The monomer–dimer gas on the cubic lattice with axial second neighbours

The infinite cubic lattice with axial second neighbours has a site at each integer (r₁,r₂,r₃). Sites that differ by (1,0,0), (0,1,0) or (0,0,1) share a bond of type 1, and those that differ by (2,0,0) share a bond of type 2. Dimers cover bonds, no two sharing a site, with activity 3z on type 1 and z on type 2, where z = 1. Bound the pressure p = lim (ln Z)/N per site.

Bounds are rounded outwards (lower ones down, upper ones up), and the gaps between them come from the printed numbers.

By Heilmann–Lieb the matching polynomial's roots are real, with squares x ≤ 4×19 = 76, as a path continues along bonds of total weight at most 19. So p is the mean of g(x) = ½ ln(1 + x), whose derivatives alternate in sign. By Godsil, ⟨xᵏ⟩ counts closed walks of length 2k on the tree of self-avoiding paths, each outward step weighted by its activity over z.

From any site, the paths of 1, 2, … steps weigh 20, 344, 5870, 98066, 1634168, and the closed walks of 2, 4, … steps 20, 20² + 6×3×17 + 2×19 = 744, 20³ + 2×20×344 + 6×3×17² + 2×19² + 5870 = 33554, then 1665592 and 87582960.
With one ring of 3 bonds per cell, of total weight 9, the mean first departs from that on the tree of all non-reversing paths at k = 3: 33608 − 6×9 = 33554.

For k = 0, 1, …, the moments mₖ = ⟨xᵏ⟩ begin 1, 20, 744, 33554, 1665592, 87582960, 4786062126, 268831247754. The means of (76 − x)xᵏ begin 56, 776, 22990, 884512, 39002032, 1870242834.

A Gauss, Radau or Lobatto rule replaces the spectrum by a few weighted nodes with the same moments up to order K, fixing none, one or both ends of x's range as nodes. The others are the roots of a polynomial that is orthogonal under the weight which vanishes at those ends. The rule integrates a Hermite interpolant of g, whose remainder has one sign, so rules with a node at 0 give lower bounds and the others upper bounds.
K = 1: Lobatto gives (14/19) g(0) + (5/19) g(76), so p ≥ 0.571.
   Gauss gives g(20), so p ≤ 1.523.
K = 2: Radau gives (43/93) g(0) + (50/93) g(186/5), so p ≥ 0.979.
   Radau gives (392/435) g(97/7) + (43/435) g(76) ≈ 1.216 + 0.215, so p ≤ 1.431.
K = 3: Lobatto gives 0.3922 g(0) + 0.5648 g(29.63) + 0.04298 g(76) ≈ 0 + 0.966 + 0.093, so p ≥ 1.059.
   Gauss, from the roots of 172x² − 9337x + 58772, gives 0.6797 g(7.267) + 0.3203 g(47.02) ≈ 0.718 + 0.620, so p ≤ 1.338.
K = 4: Radau, from the roots of 29386x² − 2086916x + 28332383, gives 0.2985 g(0) + 0.49325 g(18.283) + 0.20825 g(52.734) ≈ 0 + 0.7298 + 0.4148, so p ≥ 1.144.
   Radau, from the roots of 171316x² − 7923108x + 39460303, gives 0.6097 g(5.677) + 0.37053 g(40.571) + 0.01981 g(76) ≈ 0.579 + 0.691 + 0.043, so p ≤ 1.313.

Gaps are relative to the last row's midpoint, p ≈ 1.23.
K | p ≥ | p ≤ | gap/p
5 | 1.167 | 1.281 | 9.3%
6 | 1.196 | 1.271 | 6.1%
7 | 1.204 | 1.257 | 4.3%
8 | 1.216 | 1.252 | 2.9%
9 | 1.219 | 1.246 | 2.2%
These rules and 9 exact moments took 1 s. The Mayer series begins 10 − 186 + 16777/3 − 208199 ≈ −202783, with growing terms. At K = 8, knowing only x ≤ 152 gives p ≤ 1.255, and having no ceiling p ≤ 1.257, which multiply the gap by 1.1 and 1.1.

The covered share of the sites is ρ = ⟨zx/(1 + zx)⟩. Its derivatives in x alternate too, and the rules without the top node are Padé approximants. These are the first few.
ρ ≤ 20z/(1 + 20z) ≤ 0.9524
ρ ≥ 100z/(5 + 186z) ≥ 0.5235
ρ ≤ (3440z + 58772z²)/(172 + 9337z + 58772z²) ≤ 0.9112
ρ ≥ (587720z + 19875136z²)/(29386 + 2086916z + 28332383z²) ≥ 0.6720
K = 9 gives 0.775 ≤ ρ ≤ 0.840. The Bethe approximation, which ignores rings, gives p ≈ 1.2332, and that is not excluded by the bounds.